Rydberg blockade on a cuboctahedron with capped squares, at detuning Δ = 6

Among 18 atoms, the blockaded pairs are the path 1–2–…–18, 1–6, 1–13, 1–17, 2–4, 2–6, 2–16, 2–17, 3–9, 3–16, 4–6, 4–8, 4–9, 5–7, 5–8, 6–13, 7–11, 7–12, 7–13, 8–10, 8–11, 9–15, 9–16, 10–15, 11–14, 11–15, 12–14, 13–17, 14–17, 14–18, 15–18, 16–18. No such pair may be doubly excited. In units of half the Rabi frequency, H = −Σ σˣᵢ − Δk on the allowed configurations, where k counts excited atoms and Δ = 6. Bound the lowest energy E₀.

Bounds, including those on Hψ/ψ, ⟨k⟩ and the cliques' levels, are rounded outwards (lower ones down, upper ones up). Widths come from the printed bounds.

Keeping the blockade only inside the cliques {1,13,17}, {2,3,16}, {4,5,6}, {7,11,12}, {8,9,10}, {14,15,18} enlarges the space, which can only lower the energy. Each clique is then a superatom whose drive grows as √size, with lowest level −(6 + √(36 + 4×3))/2 > −6.465, so E₀ ≥ −6×6.465 = −38.79.

Off-diagonal elements are ≤ 0, so E₀ ≥ min Hψ/ψ for any ψ > 0 (Barta). The N(k) configurations with k excitations leave at most F(k) atoms free to be excited. Take ψ = 2.1ᵏ. Then Hψ/ψ (last column) is lowest for an excited set that leaves the most free:
k | N | such a set | its free atoms | F | −k/2.1 − 6k − 2.1F ≥
0 | 1 | {} | {1…18} | 18 | −37.8
1 | 18 | {1} | {3,4,5,7…12,14,15,16,18} | 13 | −33.78
2 | 105 | {1,3} | {5,7,8,10,11,12,14,15,18} | 9 | −31.86
3 | 232 | {1,3,5} | {10,11,12,14,15,18} | 6 | −32.03
4 | 186 | {1,3,5,10} | {12,14,18} | 3 | −32.21
5 | 48 | {1,3,5,10,12} | {18} | 1 | −34.49
6 | 4 | {1,3,5,10,12,18} | {} | 0 | −38.86
So this ψ gives E₀ ≥ −38.86. From above, ψ = 11.8ᵏ weights the rows by N×139.24ᵏ, mostly k = 5 (7.9%) and k = 6 (91.9%). The unrounded weights give ⟨k⟩ ≥ 5.9163, so E₀ ≤ −(6 + 2/11.8)⟨k⟩ ≤ −36.50.

Now let ψ be any function of k. Barta gives E₀ ≥ −37.05 if every ratio r(k) = ψ(k+1)/ψ(k) has F(k)r(k) ≤ 37.05 − 6k − k/r(k−1). Rounding each down:
  r(0) = 37.05/18 → 2.058
  r(1) = (37.05 − 6 − 1/2.058)/13 → 2.351
  r(2) = (37.05 − 12 − 2/2.351)/9 → 2.688
  r(3) = (37.05 − 18 − 3/2.688)/6 → 2.988
  r(4) = (37.05 − 24 − 4/2.988)/3 → 3.903
  r(5) = (37.05 − 30 − 5/3.903)/1 → 5.768
and finally 37.05 − 36 − 6/5.768 ≈ 0.0098 ≥ 0. This is a tridiagonal eigenproblem with squared off-diagonals (k+1)F(k) = 18, 26, 27, 24, 15, 6. Rayleigh's upper bound replaces F(k) by its mean (k+1)N(k+1)/N(k), giving 18, 2²×105/18 ≈ 23.3, 3²×232/105 ≈ 19.9, 4²×186/232 ≈ 12.8, 5²×48/186 ≈ 6.45, 6²×4/48 ≈ 3.00.

Barta's and Rayleigh's bounds, each optimized separately, with parameters counted after symmetry and widths relative to the 0.9749 that driving provably gains below −36:
  ψ(k), from the two tridiagonal eigenvalues (6 parameters): [−37.0417, −36.5037], 55%
  a factor per excited atom (2 parameters): [−38.7847, −36.9749], 186%
  × a function of k (7 parameters): [−37.0417, −36.9749], 6.9%
  × a factor per free atom (9 parameters): [−37.0023, −36.9749], 2.8%
  × second-neighbour pair factors (12 parameters): [−36.9975, −36.9749], 2.3%
  eigenvector (all 594 configurations): [−36.9750, −36.9749]

Eigenvectors also give E₀ ≥ −35.5153 at Δ = 5.75 and −38.4377 at 6.25. By concavity in Δ, the ground state's ⟨k⟩ lies between 4(36.9749 − 35.5153) = 5.8384 and 4(38.4377 − 36.9749) = 5.8512. So a measurement finds one of the 4 maximum independent sets with probability ≥ ⟨k⟩ − 5 ≥ 0.8384 (numerically 0.85).